Three-index conditions on a few orbitals: As₂⁺, (5e, 6o)

The bond length is set to 2.19 Å. H is the Coulomb Hamiltonian of 5 electrons in the 6 natural orbitals of a ²B₃u CASSCF/cc-pVDZ solution, with 30 inner orbitals (8 ag, 1 b₁g, 3 b₂g, 3 b₃g, 1 au, 8 b₁u, 3 b₂u, 3 b₃u) kept full. This finite model is defined by its integrals in double precision, and its lower bounds say nothing about the continuum.

Orbitals (D2h labels; main atomic weights):
1 (ag): σ; As 4p 96%
2 (b₂u), 3 (b₃u): π; As 4p 98%
4 (b₃g): π*; As 4p 98%
5 (b₁u): σ*; As 4p 78%, As 4s 15%
6 (b₂g): π*; As 4p 98%

The determinant Φ with occupations |221000⟩ and unpaired spins up lies at −4468.0277 hartree. E is H's lowest doublet eigenvalue, in millihartree (mEh) from there, and −E will be called the correlation energy. On which orbitals must T1 and T2′ be imposed to mend the DQG lower bound?

Energy bounds are rounded outwards (lower ones down, upper ones up). The gaps and percentages that follow come from the printed numbers.

⟨H⟩ is linear in the one- and two-electron density matrices (the moments), so its minimum under conditions that every state obeys is a lower bound, here certified in interval arithmetic. The minimizing moments are called the optimum. With annihilators a, occupations n = a†a and their total N, ⟨B†B⟩ ≥ 0 for any linear combination B of monomials aa (D), a†a† (Q) or a†a (G). For aaa (T1) or a†aa (T2), the three-electron terms cancel in ⟨B†B + BB†⟩ ≥ 0. T2′ is ⟨B†B + CC†⟩ ≥ 0, where C is of type a†aa and B adds single annihilators to it. With S_z = S = 1/2, the sum rules are ⟨X(N↑ − 3)⟩ = ⟨X(N↓ − 2)⟩ = ⟨XS₊⟩ = 0 for X = 1 or a†a.

Full CI (27 ²B₃u functions) gives a state Ψ with the leading weights |221000⟩ 0.909, |201200⟩ 0.038, |210101⟩ 0.021, |111110⟩ 0.013, |120011⟩ 0.0084, |021020⟩ 0.0051 and occupations 1.962, 1.881, 0.968, 0.117, 0.037, 0.035. Another doublet lies only about 1.0 mEh higher, so an optimum may resemble a mixture of states more than Ψ. Ψ proves E ≤ −67.441 and is numerically exact, so a lower bound's gap to that is its own slack. DQG gives E ≥ −73.81 in 0.06 s, a gap of 6.369 mEh, or 9.4% of the correlation energy.

Restricted to k orbitals, T1 and T2′ are matrices with one row for each operator, or C(2k,3) + 2k C(2k,2) + 2k rows. The DQG optimum, with (uncertified) occupations 1.946, 1.498, 1.336, 0.099, 0.042, 0.079, violates them by over 10⁻⁵ on 2 of the 15 pairs, 16 of the 20 triples and 15 of the 15 quadruples of orbitals. An eigenvalue is the least value of a condition's mean square over B with coefficients of norm 1. Each line below adds the conditions on one of the most violated sets to DQG, or on all sets of a size at once, as separate matrices.
orbitals | rows | lowest eigenvalue | E ≥ | DQG gap closed
{2,4} | 32 | −0.010 | −73.80 | 0.2%
{3,6} | 32 | −0.0093 | −73.80 | 0.2%
{2,3,4} | 116 | −0.011 | −73.76 | 0.8%
{2,4,5} | 116 | −0.011 | −73.75 | 0.9%
{2,4,6} | 116 | −0.011 | −73.76 | 0.8%
{2,3,4,6} | 288 | −0.014 | −72.55 | 20%
{1,2,4,5} | 288 | −0.012 | −73.24 | 8.9%
{1,2,3,4} | 288 | −0.011 | −73.60 | 3.3%
{2,3,4,5} | 288 | −0.011 | −73.64 | 2.7%
all pairs | 480 | – | −73.79 | 0.3%
all triples | 2320 | – | −73.24 | 8.9%
all quadruples | 4320 | – | −71.03 | 44%

Now grow the best of those quadruples, 2, 3 [π] and 4, 6 [π*], by adding each time the orbital that exposes the lowest eigenvalue. The DQG optimum violates T1 on the set. For B = a₄↑a₂↓a₂↑ (braces are anticommutators), {B†, B} = n₂↑n₂↓n₄↑ + (1−n₂↑)(1−n₂↓)(1−n₄↑) = 1 − n₂↑ − n₂↓ − n₄↑ + n₂↑n₂↓ + n₂↑n₄↑ + n₂↓n₄↑ has the mean 0.001 in Ψ, but −0.010 in that optimum.
The DQG optimum violates T2′ on the set. For B = a†₃↓a₄↑a₂↑, {B†, B} = n₂↑(1−n₃↓)n₄↑ + (1−n₂↑)n₃↓(1−n₄↑) = n₃↓ − n₂↑n₃↓ + n₂↑n₄↑ − n₃↓n₄↑ has the mean 0.003 in Ψ, but −0.011 in that optimum. With 288 rows on {2,3,4,6} (0.1 s), E ≥ −72.55: 20% of the DQG gap is closed.

Adding orbital 1 or 5 would expose an eigenvalue of −0.0042 or −0.0040, so 1 [σ] is next. The previous optimum violates T1 on the enlarged set. Take B₁ = a₄↓a₂↑a₁↑, B₂ = a₆↓a₃↑a₁↑, B₃ = a₆↑a₃↑a₁↓ and B₄ = a₄↑a₂↑a₁↓, with {B₁†, B₃} = {B₂†, B₄} = 0.
rounded mean of | Ψ | optimum
{B₁†, B₁} = n₁↑n₂↑n₄↓ + (1−n₁↑)(1−n₂↑)(1−n₄↓) = 1 − n₁↑ − n₂↑ − n₄↓ + n₁↑n₂↑ + n₁↑n₄↓ + n₂↑n₄↓ | 0.01736 | 0.00814
{B₂†, B₂} = n₁↑n₃↑n₆↓ + (1−n₁↑)(1−n₃↑)(1−n₆↓) | 0.00533 | 0.00521
{B₃†, B₃} = n₁↓n₃↑n₆↑ + (1−n₁↓)(1−n₃↑)(1−n₆↑) | 0.00115 | 0.00402
{B₄†, B₄} = n₁↓n₂↑n₄↑ + (1−n₁↓)(1−n₂↑)(1−n₄↑) | 0.00329 | 0.00294
{B₁†, B₂} = [n₁↑ + (1−n₁↑)]a†₂↑a†₄↓a₆↓a₃↑ = a†₂↑a†₄↓a₆↓a₃↑ | −0.00326 | −0.00322
{B₁†, B₄} = [n₂↑ + (1−n₂↑)]a†₁↑a†₄↓a₄↑a₁↓ = a†₁↑a†₄↓a₄↑a₁↓ | 0.00186 | 0.00311
{B₂†, B₃} = [n₃↑ + (1−n₃↑)]a†₁↑a†₆↓a₆↑a₁↓ = a†₁↑a†₆↓a₆↑a₁↓ | 0.00106 | 0.00249
{B₃†, B₄} = [n₁↓ + (1−n₁↓)]a†₃↑a†₆↑a₄↑a₂↑ = a†₃↑a†₆↑a₄↑a₂↑ | −0.00130 | −0.00162
For B = 2B₁ + 2B₂ − 2B₃ − 3B₄, the last column gives ⟨B†B + BB†⟩ = 4×0.00814 + 4×0.00521 + 4×0.00402 + 9×0.00294 − 8×0.00322 − 12×0.00311 − 8×0.00249 − 12×0.00162 = −0.00650, against 0.05249 in Ψ.
The previous optimum violates T2′ on the enlarged set. Take B₁ = n₁↑a₁↓, B₂ = a₁↓, B₃ = a†₄↑a₄↓a₁↑ and B₄ = a†₆↑a₆↓a₁↑.
rounded mean of | Ψ | optimum
{B₁†, B₁} = n₁↑n₁↓ + n₁↑(1−n₁↓) = n₁↑ | 0.98228 | 0.97678
B₂†B₂ = n₁↓ | 0.98003 | 0.97393
{B₃†, B₃} = n₁↑(1−n₄↑)n₄↓ + (1−n₁↑)n₄↑(1−n₄↓) | 0.01851 | 0.01151
{B₄†, B₄} = n₁↑(1−n₆↑)n₆↓ + (1−n₁↑)n₆↑(1−n₆↓) | 0.00702 | 0.00768
B₁†B₂ = n₁↑n₁↓ | 0.96951 | 0.96238
{B₁†, B₃} = −a†₄↑a₄↓a₁↑a†₁↑a†₁↓a₁↑ = −a†₁↓a†₄↑a₄↓a₁↑ | −0.00186 | −0.00311
{B₁†, B₄} = −a†₆↑a₆↓a₁↑a†₁↑a†₁↓a₁↑ = −a†₁↓a†₆↑a₆↓a₁↑ | −0.00106 | −0.00249
B₂†B₃ = a†₁↓a†₄↑a₄↓a₁↑ | 0.00186 | 0.00311
B₂†B₄ = a†₁↓a†₆↑a₆↓a₁↑ | 0.00106 | 0.00249
{B₃†, B₄} = [n₁↑ + (1−n₁↑)]a†₄↓a†₆↑a₆↓a₄↑ = a†₄↓a†₆↑a₆↓a₄↑ | −0.00551 | −0.00784
For B = B₁ − B₂ + 2B₃ + 2B₄ and C = B₁ + 2B₃ + 2B₄, the last column gives ⟨B†B + CC†⟩ = 0.97678 + 0.97393 + 4×0.01151 + 4×0.00768 − 2×0.96238 − 4×0.00311 − 4×0.00249 − 4×0.00311 − 4×0.00249 − 8×0.00784 = −0.00481, against 0.05797 in Ψ. With 580 rows on {1,2,3,4,6} (0.2 s), E ≥ −72.25: 24% of the DQG gap is closed.

Orbital 5 [σ*] comes last. The previous optimum violates T1 on the enlarged set. Take B₁ = a₄↑a₂↓a₁↓ and B₂ = a₅↓a₁↓a₁↑.
rounded mean of | Ψ | optimum
{B₁†, B₁} = n₁↓n₂↓n₄↑ + (1−n₁↓)(1−n₂↓)(1−n₄↑) = 1 − n₁↓ − n₂↓ − n₄↑ + n₁↓n₂↓ + n₁↓n₄↑ + n₂↓n₄↑ | 0.0088 | 0.0063
{B₂†, B₂} = n₁↑n₁↓n₅↓ + (1−n₁↑)(1−n₁↓)(1−n₅↓) | 0.0011 | 0.0009
{B₁†, B₂} = −[n₁↓ + (1−n₁↓)]a†₂↓a†₄↑a₅↓a₁↑ = −a†₂↓a†₄↑a₅↓a₁↑ | 0.0014 | 0.0056
In the last column the cross term's size exceeds the Cauchy–Schwarz limit √(0.0063×0.0009) = 0.0024. For B = B₁ − B₂, ⟨B†B + BB†⟩ = 0.0063 + 0.0009 − 2×0.0056 = −0.0040, against 0.0071 in Ψ.
The previous optimum violates T2′ on the enlarged set. Take B₁ = a†₄↓a₅↑a₂↑ and B₂ = a†₅↓a₅↑a₁↑.
rounded mean of | Ψ | optimum
{B₁†, B₁} = n₂↑(1−n₄↓)n₅↑ + (1−n₂↑)n₄↓(1−n₅↑) = n₄↓ − n₂↑n₄↓ + n₂↑n₅↑ − n₄↓n₅↑ | 0.0480 | 0.0400
{B₂†, B₂} = n₁↑n₅↑(1−n₅↓) + (1−n₁↑)(1−n₅↑)n₅↓ | 0.0015 | −0.0003
{B₁†, B₂} = −[n₅↑ + (1−n₅↑)]a†₂↑a†₅↓a₄↓a₁↑ = −a†₂↑a†₅↓a₄↓a₁↑ | −0.0063 | −0.0089
The last column's −0.0003 for B₂ is already impossible, and the cross term makes it worse. For B = B₁ + 3B₂, ⟨B†B + BB†⟩ = 0.0400 − 9×0.0003 − 6×0.0089 = −0.0161, against 0.0237 in Ψ. With 1,024 rows on {1,2,3,4,5,6} (0.4 s), E ≥ −68.063: 90% of the DQG gap is closed, and 0.622 mEh (0.92% of the correlation energy) is left.

Leaving one orbital out loses part of the full gain, from DQG to T1 and T2′ on all orbitals:
orbital | occupation in Ψ | E ≥ | share of the full gain lost
1 [σ] | 1.962 | −72.10 | 70%
2 [π] | 1.881 | −72.23 | 73%
3 [π] | 0.968 | −72.17 | 71%
4 [π*] | 0.117 | −72.67 | 80%
5 [σ*] | 0.037 | −72.25 | 73%
6 [π*] | 0.035 | −72.66 | 80%